The saturation field of the ionic Hubbard model on the square lattice of plaquettes

Spin-½ electrons move on an infinite two-dimensional lattice with sites A, B, C and D in each cell. Each cell's bonds, with the far end's cell offset in brackets, are of two types:
  α (in plaquettes): A–B, A–C, B–D, C–D, with t = 1
  β (between plaquettes): B–A(1,0), D–C(1,0), C–A(0,1), D–B(0,1), with t = 0.5
Each site has four bonds.

  H = −Σ_bonds t T_ij + Σ_sites [(U/2) q_i² + ε q_i],

with T_ij = Σ_σ (c†_iσ c_jσ + h.c.) and q_i = n_i − 1. Here U = 4; ε = −1 on A and D; ε = 1 on B and C. There is n = 1 electron per site. A field adds −ω times the total Sᶻ. What is the least ω = ω_c at which the state with all spins up is a ground state?

Bounds are rounded outwards (lower ones down, upper ones up), and Lanczos's values of Δ up. Percentages come from the printed bounds.

A lower bound on ω_c. The polarized state cannot hop, and is an eigenstate of H with energy 0 per site. If one flipped spin changes H by Δ, a dilute gas of them wins for ω < −Δ. Apply S⁻_A − S⁻_B − S⁻_C + S⁻_D, summed over the cells R with phase exp(ik·R) at k = (0, 0). Lanczos's recursion from this state has the diagonal elements 0, 4, 4, 4, 4 and squared couplings 10, 15.6, 968/195, 83450/4719. Two vectors give Δ = 2 − √(4 + 10) ≤ −1.7416, and further ones −2.4665, −2.5713 and −2.6528.
A larger basis has every configuration, up to translation, that H reaches in a few steps from a flip within one site. With 100 of them, the lowest Δ is about −2.612 at k = (0, 0), −2.499 at (0, π/2), −2.337 at (0, π), −2.507 at (π/3, π/3), −2.246 at (2π/3, 2π/3), −2.226 at (π, π/2) and −2.066 at (π, π). At k = (0, 0) the proved bounds are:
steps | configurations | ω_c is at least
1 | 20 | 1.9106
2 | 52 | 2.4689
3 | 100 | 2.6115
4 | 164 | 2.6647
6 | 340 | 2.6943
9 | 724 | 2.7005
10 | 884 | 2.7008
The flip can also fall apart. A hole at k = (0, 0) changes H by at most −1.1622, and a distant down electron at k = (0, 0) by at most −1.1622, so ω_c ≥ 2.3244, which is no better.

An upper bound. Spread the terms of one cell of H − ωSᶻ − μ Σ q_i over equivalent places in a cluster operator h, or in several (I, II, …). The whole is then a positive sum of symmetric copies of these, so if all spins up is lowest in each, it is an exact ground state. The table has the least ω for which this was proved, with each type of term's total shared equally and with the shares optimized. In equal sharing, each of several clusters counts once for every symmetric copy that it has per cell. The equivalent sites are A ~ D and B ~ C. Sites are named by position, so B10 is site B of cell (1,0).
row | sites | bonds | equal weights | optimized | excess over 2.7008 | seconds
(a) | A00 B00; B00 A10 | 1α; 1β | 6.395 | 4.490 | 66% | <0.1
(b) | B00 D00 A10 | 1α 1β | 4.431 | 3.940 | 46% | <0.1
(c) | B00 D00 A10 C10 | 2α 2β | 3.749 | 3.749 | 39% | <0.1
(d) | A00 B00 D00 A10 | 2α 1β | 3.605 | 3.605 | 33% | <0.1
(e) | A00 B00 C00 D00 A01 | 4α 1β | 4.164 | 3.493 | 29% | 0.3
(f) | B00 C00 D00 B01 C10 | 2α 2β | 3.852 | 3.427 | 27% | 0.2
(g) | A00 B00 C00 D00 A01 B01 | 5α 2β | 3.727 | 3.382 | 25% | 1
(h) | A00 B00 C00 D00 B01 C10 | 4α 2β | 3.891 | 3.320 | 23% | 0.7
(i) | A00 B00 C00 D00 A01 B01 C01 | 6α 2β | 4.047 | 3.283 | 22% | 4
(j) | A00 B00 C00 D00 A01 B01 C10 | 5α 3β | 3.986 | 3.256 | 21% | 3

Row (a), with sites numbered from 1 as listed, has bonds α 12 in I and β 12 in II. At ω = 4.5 and μ = 0, take
  h on I = −4 T_12 + 2.667 q_1² + 2.667 q_2² − 1.333 q_1 + 1.333 q_2 − 5.997 Sᶻ_1 − 5.997 Sᶻ_2.
  h on II = −2 T_12 + 1.333 q_2² + 1.333 q_1² − 0.667 q_2 + 0.667 q_1 − 3.003 Sᶻ_2 − 3.003 Sᶻ_1.
All spins up has −5.997 and −3.003. With Sᶻ lower by ½, 1, 3/2, … the lowest levels exceed that by about 1.45, 0.01, 7.45, 11.99 on I; 0.73, 0.01, 3.73, 6.01 on II. So ω_c ≤ 4.5. The table's 4.490 has a separate certificate, not shown, with less rounded coefficients.

Row (b) has bonds α 12, β 13. At ω = 3.94 and μ = 0.688, take
  h = −4 T_12 − 2 T_13 + 2.901 q_2² + 1.099 q_3² + 4 q_1² − 2.06 q_2 − 1.316 q_3 + 0.624 q_1 − 5.493 Sᶻ_2 − 2.387 Sᶻ_3 − 7.88 Sᶻ_1.
All spins up has −7.88. The levels exceed that by about 0.001, 0.001, 0.96, 2.84, 10.55, 15.76. So ω_c ≤ 3.94.

Row (g) has bonds α 12 13 24 34 56, β 35 46. At ω = 3.39 and μ = 0.001, take
  h = −0.086 T_12 − 0.855 T_13 − 0.855 T_24 − 1.889 T_34 − 0.315 T_56 − T_35 − T_46 + 0.372 q_1² + 2.923 q_4² + 0.705 q_5² + 0.372 q_2² + 2.923 q_3² + 0.705 q_6² − 0.288 q_1 − 1.292 q_4 − 0.422 q_5 + 0.286 q_2 + 1.291 q_3 + 0.421 q_6 − 1.057 Sᶻ_1 − 4.237 Sᶻ_4 − 1.486 Sᶻ_5 − 1.057 Sᶻ_2 − 4.237 Sᶻ_3 − 1.486 Sᶻ_6.
All spins up has −6.78. The levels exceed that by about 0.24, 0.006, 0.53, 0.82, 1.37, 1.72, 2.69, 3.27, 5.51, 6.59, 11.26, 13.56. So ω_c ≤ 3.39. The table's 3.382 has a separate certificate.

Row (h) has bonds α 12 13 24 34, β 45 46. At ω = 3.32 and μ = −0.419, take
  h = −0.92(T_12 + T_13)/2 − 3.08(T_24 + T_34)/2 − 2(T_45 + T_46)/2 + 0.305 q_1² + 3.695 q_4² + 2.866(q_2² + q_3²)/2 + 1.134(q_5² + q_6²)/2 + 0.009 q_1 − 1.171 q_4 + 1.754(q_2 + q_3)/2 + 1.084(q_5 + q_6)/2 − 1.046 Sᶻ_1 − 5.594 Sᶻ_4 − 4.516(Sᶻ_2 + Sᶻ_3)/2 − 2.124(Sᶻ_5 + Sᶻ_6)/2.
All spins up has −6.64. The levels exceed that by about 0.0005, 0.0002, 0.31, 0.72, 1.05, 1.63, 2.66, 3.56, 4.72, 5.58, 10.91, 13.28. So ω_c ≤ 3.32.

Row (j) is best, and equal weights reach only 3.605. Result: 2.7008 ≤ ω_c ≤ 3.256. So no larger complex can lie more than 0.5552 per flip below the best of the trial states. The upper bound comes from row (j), by a separate certificate that is not shown.